Young-diagram inequalities for the SU(3) polyacene strip

For each n ∈ ℤ, the sites aₙ, bₙ, cₙ and dₙ have three states (colours), P swaps two sites, and

H = Σₙ [−4 [P(aₙ, cₙ) + P(bₙ, dₙ) + P(cₙ, aₙ₊₁) + P(dₙ, bₙ₊₁)] + P(aₙ, bₙ)].

Bound the ground-state energy per cell, e, in exact rationals.

Bounds and percentage ranges are rounded outwards (lower ends down, upper ends up). The gap and percentages come from the printed bounds.

Averaged over n, let x = ⟨P(aₙ, cₙ) + P(bₙ, dₙ) + P(cₙ, aₙ₊₁) + P(dₙ, bₙ₊₁)⟩/4 and y = ⟨P(aₙ, bₙ)⟩, so that e = −16x + y. A block here is two groups of sites, with one coupling inside each and one between them. The sum P(A) of all swaps in a group equals Σ(column − row) over the boxes of its Young diagram, which has at most three rows and is written by row lengths. The swaps across are P(A; B) = P(A ∪ B) − P(A) − P(B), and α⊗β → γ gives the diagrams of A, B and A ∪ B. A block's lowest level, averaged over its images under the lattice's symmetries, is a linear inequality on the means, and a linear program combines these.

Single bonds give x ≤ 1 and y ≥ −1, so e ≥ −16 − 1 = −17. Such blocks of three, four, five or six gain nothing in x and y alone.

All two-group blocks of up to six among seven consecutive sites (ordered a₁, b₁, c₁, d₁, a₂, …), with 10 unknowns, stay at −17.

From above, take products of antisymmetrized blocks. A swap is −1 inside one, and between blocks its mean is the chance of equal colours. Periods of 1, 2 and 3 cells were searched.
- Single sites, repeated every cell: give colour 1 to a₁, c₁ and colour 2 to b₁, d₁. Then x = 1 and y = 0, so e ≤ −16.
- Pairs: nothing lower was found.
- Up to three sites: nothing lower was found.

Numerically, weighted clusters of 9 sites certify e ≥ −16.262 (4 s for the best cluster tried), and a matrix-product state of bond dimension 32 certifies e ≤ −16.148 (5 s). The gap between the rational bounds −17 and −16 is 1.00, about 9.0% of the best upper bound's depth below the infinite-temperature energy of −5. By the numerical bounds, the rational lower bound's own error is 73 to 86% of that gap.

The matrix-product state has x = 0.994 and y = −0.243 (uncertified). Its excess over −17 is the sum of each inequality's slack times its multiplier:

inequality | slack | multiplier | product
x ≤ 1 | 0.006 | 16 | 0.096
y ≥ −1 | 0.757 | 1 | 0.757

These products, from the rounded means, add up to 0.853.